The Neumann gap of a polyomino of 20 squares

· · A B C · ·
· · · D E F ·
· G H I · J K
L M N O P Q ·
· R · S T · ·

With ∂ψ/∂n = 0 on the boundary of these 20 unit squares, the continuum −∇² has λ₁ = 0. Bound λ₂. Where does the comparison with a graph lose?

Bounds are rounded outwards (lower ones down, upper ones up). Widths come from the printed bounds.

Let m be the mean of ψ on a square. Over adjacent pairs, Σ(m − m′)² ≤ ∫|∇ψ|², and the variance within the squares is at most ∫|∇ψ|²/π². Adding the variances between and within them gives 1/λ₂ ≤ 1/a + 1/π², where a is the gap of the squares' graph Laplacian.

Dropping CE, EF, GM, HN and ST leaves a tree. Join every pair of squares by its path. By Cauchy–Schwarz, 20/a is at most the largest total length of the paths through one link.

link | smaller side | sizes | each side's summed distances to it | total length
IO | ABCDEGHI | 8, 12 | 14, 26 | 8×12 + 12×14 + 8×26 = 472
OP | FJKPQT | 6, 14 | 10, 32 | 6×14 + 14×10 + 6×32 = 416
DI | ABCDE | 5, 15 | 6, 41 | 5×15 + 15×6 + 5×41 = 370
PQ | FJKQ | 4, 16 | 5, 47 | 4×16 + 16×5 + 4×47 = 332
NO | LMNR | 4, 16 | 5, 39 | 4×16 + 16×5 + 4×39 = 300
JQ | FJK | 3, 17 | 2, 63 | 3×17 + 17×2 + 3×63 = 274
BD | ABC | 3, 17 | 2, 57 | 3×17 + 17×2 + 3×57 = 256
MN | LMR | 3, 17 | 2, 55 | 3×17 + 17×2 + 3×55 = 250
HI | GH | 2, 18 | 1, 49 | 2×18 + 18×1 + 2×49 = 152
FJ | F | 1, 19 | 0, 81 | 19 + 81 = 100
JK | K | 1, 19 | 0, 81 | 19 + 81 = 100
AB | A | 1, 19 | 0, 75 | 19 + 75 = 94
BC | C | 1, 19 | 0, 75 | 19 + 75 = 94
LM | L | 1, 19 | 0, 73 | 19 + 73 = 92
MR | R | 1, 19 | 0, 73 | 19 + 73 = 92
GH | G | 1, 19 | 0, 67 | 19 + 67 = 86
DE | E | 1, 19 | 0, 61 | 19 + 61 = 80
PT | T | 1, 19 | 0, 55 | 19 + 55 = 74
OS | S | 1, 19 | 0, 47 | 19 + 47 = 66

So a ≥ 5/118 and λ₂ ≥ 0.0421. The full Laplacian has the diagonal (1, 3, 2, 3, 3, 2, 2, 3, 3, 3, 1, 1, 4, 3, 4, 3, 2, 1, 2, 2). With 0.154 taken off it, the pivots are 0.846, 1.66, 1.25, 1.95, 0.918, 0.757, 1.85, 2.30, 0.373, −1.67, 1.45, 0.846, 2.01, 1.75, 3.79, 2.58, 1.36, 0.020, 0.391, 0.075. Only J's is negative, so a > 0.154 and λ₂ ≥ 0.151. From above, try a bilinear ψ with these corner values:

  ·   · −15 −14 −13 −13   ·   ·
  ·   · −15 −12 −11 −12 −13   ·
  ·  16  13   1  −6 −12 −12 −12
 23  19  14   6   1  −7 −10 −13
 23  21  17   6   1  −3  −7   ·
  ·  21  22   2   1   0   ·   ·

Summed from A to T, ∫|∇ψ|² = (34 + 30 + 16 + 604 + 136 + 4 + 124 + 670 + 436 + 96 + 24 + 64 + 160 + 564 + 150 + 256 + 148 + 76 + 94 + 60)/6 = 1873/3, ∫ψ² = (7072 + 5640 + 5410 + 2050 + 3844 + 5404 + 8710 + 2932 + 226 + 3828 + 4980 + 16672 + 11422 + 4440 + 516 + 268 + 1714 + 14794 + 268 + 30)/36 = 25055/9 and ∫ψ = 3/2. Without its mean, ψ gives λ₂ ≤ 0.225. On triangles of diameter h, Crouzeix–Raviart elements with Liu's correction, and conforming linear ones, give these lower and upper bounds:

h | edges | lower | upper | width/upper | time
1 | 136 | 0.172 | 0.228 | 25% | 10 ms
1/2 | 512 | 0.186 | 0.209 | 11% | 20 ms
1/4 | 1984 | 0.1925 | 0.2011 | 4.3% | 50 ms
1/8 | 7808 | 0.1950 | 0.1984 | 1.7% | 0.4 s (also bounding λ₃ to λ₆)

Test each step on an accurate normalized trial state, of energy 0.1967 (uncertified). Its Σ(m − m′)² is 0.156, which is 79% of that energy. Its means carry 98.6% of the norm, and their Rayleigh quotient on the graph is 0.158, against a ≈ 0.154. The largest jumps in m are 0.16 at DI, 0.15 at HI, 0.13 at NO and 0.13 at MN.